Effective mass along ∇x from the ground state's density, in a hexagonal lattice with space group P6

In the infinite continuum, H = −∇² + (∇²√ρ)/√ρ has ground state √ρ, where

ρ = 1 + 0.25 C₁ + 0.15 C₂ − 0.1 C₃ + 0.2 C₄
C₁ = cos x + cos y + cos(x − y)
C₂ = sin z
C₃ = [cos x + cos y + cos(x − y)] cos z
C₄ = cos(3x − y) + cos(2x − 3y) + cos(x + 2y)

The coordinates are the phases of the reciprocal basis vectors, in which ∇² = ∂x² + ∂x∂y + ∂y² + 1.5∂z². For small k along ∇x the lowest band is φ|k|². Bound φ = m/m*, which is also a mean-field condensate's superfluid fraction at this density.

Bounds and percentage ranges are rounded outwards (lower limits down, upper ones up). Percentages come from the printed numbers.

For periodic u, the state √ρ exp(iκ(x + u)) has energy κ²J, where J = ⟨ρ|∇(x + u)|²⟩ is a mean over the cell. The best u is exact to order κ², so φ = min J. Subdividing the cell proves 0.11 ≤ ρ ≤ 2.69, so φ ≥ 0.11. By Cauchy–Schwarz, any conserved current also gives a lower bound. A uniform one gives φ ≥ 1/⟨1/ρ⟩ ≥ 0.80. At fixed x, ρ averages to 1 + 0.25 cos x, so the best u(x) gives the harmonic mean of that, φ ≤ 0.969.

Any u has a residual r = ∇·ρ∇(x + u), and correcting it would lower J by exactly ⟨r (−∇·ρ∇)⁻¹ r⟩. Replacing ρ there by its extremes puts the minimum between J − R/0.11 and J − R/2.69, where R = ⟨r (−∇²)⁻¹ r⟩. These 43 waves are needed, with −∇²f = tf:

wave | t | mean square
f₁ = sin x | 1 | 1/2
f₂ = sin(x − y) | 1 | 1/2
f₃ = sin y | 1 | 1/2
f₄ = sin x cos z | 2.5 | 1/4
f₅ = sin(x − y) cos z | 2.5 | 1/4
f₆ = sin y cos z | 2.5 | 1/4
f₇ = sin(3x − y) | 7 | 1/2
f₈ = sin(2x − 3y) | 7 | 1/2
f₉ = sin(x + 2y) | 7 | 1/2
f₁₀ = sin x sin z | 2.5 | 1/4
f₁₁ = sin(2x − y) | 3 | 1/2
f₁₂ = sin(x + y) | 3 | 1/2
f₁₃ = sin 2x | 4 | 1/2
f₁₄ = sin 2y | 4 | 1/2
f₁₅ = sin(2x − y) cos z | 4.5 | 1/4
f₁₆ = sin(x + y) cos z | 4.5 | 1/4
f₁₇ = sin 2x cos z | 5.5 | 1/4
f₁₈ = sin 2y cos z | 5.5 | 1/4
f₁₉ = sin(3x − 2y) | 7 | 1/2
f₂₀ = sin(2x + y) | 7 | 1/2
f₂₁ = sin(x − 3y) | 7 | 1/2
f₂₂ = sin(3x − y) sin z | 8.5 | 1/4
f₂₃ = sin(3x − 2y) cos z | 8.5 | 1/4
f₂₄ = sin(2x + y) cos z | 8.5 | 1/4
f₂₅ = sin(x + 2y) sin z | 8.5 | 1/4
f₂₆ = sin 3x | 9 | 1/2
f₂₇ = sin(3x − 3y) | 9 | 1/2
f₂₈ = sin 3y | 9 | 1/2
f₂₉ = sin 3x cos z | 10.5 | 1/4
f₃₀ = sin 3y cos z | 10.5 | 1/4
f₃₁ = sin(4x − 2y) | 12 | 1/2
f₃₂ = sin(2x + 2y) | 12 | 1/2
f₃₃ = sin(4x − y) | 13 | 1/2
f₃₄ = sin(x + 3y) | 13 | 1/2
f₃₅ = sin(4x − 2y) cos z | 13.5 | 1/4
f₃₆ = sin(2x + 2y) cos z | 13.5 | 1/4
f₃₇ = sin(4x − y) cos z | 14.5 | 1/4
f₃₈ = sin(x + 3y) cos z | 14.5 | 1/4
f₃₉ = sin(5x − 4y) | 21 | 1/2
f₄₀ = sin(4x + y) | 21 | 1/2
f₄₁ = sin(x − 5y) | 21 | 1/2
f₄₂ = sin(6x − 2y) | 28 | 1/2
f₄₃ = sin(2x + 4y) | 28 | 1/2

∇x·∇C₁ = −f₁ − 0.5 f₂ − 0.5 f₃, ∇x·∇C₂ = 0, ∇x·∇C₃ = −f₄ − 0.5 f₅ − 0.5 f₆ and ∇x·∇C₄ = −2.5 f₇ − 0.5 f₈ − 2 f₉. So u = 0 has r = −0.25 f₁ − 0.125 f₂ − 0.125 f₃ + 0.1 f₄ + 0.05 f₅ + 0.05 f₆ − 0.5 f₇ − 0.1 f₈ − 0.4 f₉ and R = 0.25²×(1/2)/1 + 0.125²×(1/2)/1 + 0.125²×(1/2)/1 + 0.1²×(1/4)/2.5 + 0.05²×(1/4)/2.5 + 0.05²×(1/4)/2.5 + 0.5²×(1/2)/7 + 0.1²×(1/2)/7 + 0.4²×(1/2)/7 ≈ 0.07838, giving 0.287 ≤ φ ≤ 0.971, which gains nothing from below. Next vary u in f₁, f₇ and f₉.

−∇·(C₁∇f₁) = (1/4) f₂ + (1/4) f₃ + (3/4) f₁₁ + (3/4) f₁₂ + f₁₃
−∇·(C₂∇f₁) = f₁₀
−∇·(C₃∇f₁) = (1/4) f₅ + (1/4) f₆ + (3/4) f₁₅ + (3/4) f₁₆ + f₁₇
−∇·(C₄∇f₁) = (3/4) f₁₁ + (1/2) f₁₄ − (1/4) f₂₁ + (3/4) f₂₇ + (3/2) f₃₂ + (7/4) f₃₃
−∇·(C₁∇f₇) = (9/4) f₁₁ + (5/2) f₁₃ + (13/4) f₁₉ + (15/4) f₂₆ + (9/2) f₃₁ + (19/4) f₃₃
−∇·(C₂∇f₇) = 7 f₂₂
−∇·(C₃∇f₇) = (9/4) f₁₅ + (5/2) f₁₇ + (13/4) f₂₃ + (15/4) f₂₉ + (9/2) f₃₅ + (19/4) f₃₇
−∇·(C₄∇f₇) = (7/4) f₈ + (7/4) f₉ + (21/4) f₃₉ + (21/4) f₄₀ + 7 f₄₂
−∇·(C₁∇f₉) = (9/4) f₁₂ + (5/2) f₁₄ + (13/4) f₂₀ + (15/4) f₂₈ + (9/2) f₃₂ + (19/4) f₃₄
−∇·(C₂∇f₉) = 7 f₂₅
−∇·(C₃∇f₉) = (9/4) f₁₆ + (5/2) f₁₈ + (13/4) f₂₄ + (15/4) f₃₀ + (9/2) f₃₆ + (19/4) f₃₈
−∇·(C₄∇f₉) = (7/4) f₇ − (7/4) f₈ + (21/4) f₄₀ − (21/4) f₄₁ + 7 f₄₃

With coefficients c₁, c₇ and c₉, J = 1 + 0.25 c₁ + 0.5 c₇ + 0.4 c₉ + 0.5 c₁² + 3.5 c₇² + 0.35 c₇c₉ + 3.5 c₉². Near its minimum, u = −0.25 f₁ − 0.07 f₇ − 0.05 f₉ has J ≈ 0.941 and
r = −0.109375 f₂ − 0.109375 f₃ + 0.1 f₄ + 0.04375 f₅ + 0.04375 f₆ + 0.0075 f₇ − 0.093 f₈ − 0.0255 f₉ + 0.0375 f₁₀ + 0.12375 f₁₁ + 0.075 f₁₂ + 0.10625 f₁₃ + 0.05625 f₁₄ − 0.0345 f₁₅ − 0.03 f₁₆ − 0.0425 f₁₇ − 0.0125 f₁₈ + 0.056875 f₁₉ + 0.040625 f₂₀ − 0.0125 f₂₁ + 0.0735 f₂₂ − 0.02275 f₂₃ − 0.01625 f₂₄ + 0.0525 f₂₅ + 0.065625 f₂₆ + 0.0375 f₂₇ + 0.046875 f₂₈ − 0.02625 f₂₉ − 0.01875 f₃₀ + 0.07875 f₃₁ + 0.13125 f₃₂ + 0.170625 f₃₃ + 0.059375 f₃₄ − 0.0315 f₃₅ − 0.0225 f₃₆ − 0.03325 f₃₇ − 0.02375 f₃₈ + 0.0735 f₃₉ + 0.126 f₄₀ − 0.0525 f₄₁ + 0.098 f₄₂ + 0.07 f₄₃.
Then R ≈ 0.0239 (its largest parts being 25% from f₂, 25% from f₃ and 11% from f₁₁), so 0.72 ≤ φ ≤ 0.94. The best u has the symmetry of ∇x·∇ρ, and all such waves up to a cutoff give:

symmetrized waves in u | J ≤ | φ ≥ | φ ≤ | width/(1 − φ) | time
39 with t ≤ 7 | 0.918 | 0.864 | 0.915 | 57% | 4 ms
93 with t ≤ 13 | 0.913 | 0.891 | 0.913 | 25% | 2 ms
222 with t ≤ 22.5 | 0.9107 | 0.9038 | 0.9105 | 7.5% | 11 ms

So 1.0982 ≤ m*/m ≤ 1.1065. The table's percentages take 1 − φ as 0.0895. Second order in ρ − 1 gives 1 − 0.07838, which is provably too high, by 12% to 19% of 1 − φ. Along ∇z, φ lies in [0.9835, 0.9836], so that direction is lighter.

Changing the modulation gives:

ρ | second order | certified φ
1 + 0.125 C₁ + 0.075 C₂ − 0.05 C₃ + 0.1 C₄ | 0.9804 | [0.9800, 0.9801]
1 − 0.125 C₁ − 0.075 C₂ + 0.05 C₃ − 0.1 C₄ | 0.9804 | [0.9780, 0.9784]
1 + 0.15 C₂ − 0.1 C₃ + 0.2 C₄ | 0.9685 | [0.9683, 0.9687]
1 + 0.25 C₁ − 0.1 C₃ + 0.2 C₄ | 0.9216 | [0.9079, 0.9116]
1 + 0.25 C₁ + 0.15 C₂ + 0.2 C₄ | 0.9231 | [0.9095, 0.9130]
1 + 0.25 C₁ + 0.15 C₂ − 0.1 C₃ | 0.9516 | [0.9520, 0.9521]